Proving the ground-state spin of a C₈H₄ hydrocarbon with two triangles and one pentagon as a hopping varies

The molecule is C₈H₄, with the SMILES C=C1C2=CC2=C2C=C12. Its eight carbons, numbered in that order, have one π orbital each, and the 10 bonds are 1–2–…–8, 2–8, 3–5 and 6–8. The Hamiltonian is H = −t Σ hᵢⱼ + U Σ nᵢ↑nᵢ↓, where hᵢⱼ = Σσ (c†ᵢσ cⱼσ + h.c.) hops along a bond. Here t = 1 and U = 2, so energies are in units of t.

Let H(λ) be this Hamiltonian with the hopping on 3–5 multiplied by λ. E(S) is the finite model's lowest energy with eight electrons and total spin S. Which spin is lowest at each point of 1.2 ≤ λ ≤ 2.4?

Lower bounds are rounded down, intervals where the spin is proved are rounded inwards, and those that contain a crossing outwards. Percentages come from the printed intervals.

Values on a grid prove nothing in between, but each E is a minimum of functions linear in λ, and so is concave. It therefore lies above the chord through any two lower bounds, between their points, and below the straight line ⟨H(λ)⟩ of any one trial state, whose slope is that state's hopping energy on the scaled bonds per unit λ. The lower bounds below come from verified Cholesky factorizations (the numbers of multiplets are 1764 for S = 0 and 2352 for S = 1; 20 s in all), and the lines from the lowest state at each point, rounded upwards.

λ | E(0) ≥ | line above E(0) | E(1) ≥ | line above E(1) | other spins ≥
1.2 | −7.3317 | −6.3677 − 0.8032λ | −7.2437 | −5.9797 − 1.0532λ | −5.6979
1.6 | −7.7419 | −5.7751 − 1.2291λ | −7.7280 | −5.5789 − 1.343λ | −6.2515
1.75 | −7.9354 | −5.5792 − 1.3463λ | −7.9352 | −5.4538 − 1.4178λ | −6.4774
1.8 | −8.0035 | −5.5206 − 1.3793λ | −8.0067 | −5.4149 − 1.4397λ | −6.5544
2 | −8.2907 | −5.3179 − 1.4863λ | −8.3025 | −5.2718 − 1.5152λ | −6.8699
2.4 | −8.9148 | −5.024 − 1.6211λ | −8.9319 | −5.0333 − 1.6243λ | −7.5291

The lines above E(1) from λ = 2 and 2.4 meet at λ ≈ 2.18607, at a height of −8.5841. The nearest rival chord, under E(0), is at −8.5810 there and clears both ends too, so S = 1 on that whole interval. Between λ = 1.8 and 1.75, the chord under E(0) minus the line −5.4149 − 1.4397λ above E(1) goes from 0.00286 to −0.001025, which gives S = 1 from 1.8 down to 1.764. The points were chosen one at a time, each near the middle of a long stretch that was still open. Using every interval's chords and the lines from its two ends, they decide this much:

point added | proved | share of the range left open
1.2 and 2.4 | S = 0 on (1.2, 1.34); S = 1 on (2.35, 2.4) | 84%
2 | S = 0 on (1.2, 1.36); S = 1 on (1.97, 2.4) | 51%
1.6 | S = 0 on (1.2, 1.66); S = 1 on (1.92, 2.4) | 22%
1.8 | S = 0 on (1.2, 1.68); S = 1 on (1.78, 2.4) | 8.3%
1.75 | S = 0 on (1.2, 1.75); S = 1 on (1.759, 2.4) | 0.75%

The singlet and the triplet cross somewhere in 1.750 ≤ λ ≤ 1.759. At λ = 1.75 their lines' slopes are −1.3463 and −1.4178, so raising λ favours the triplet.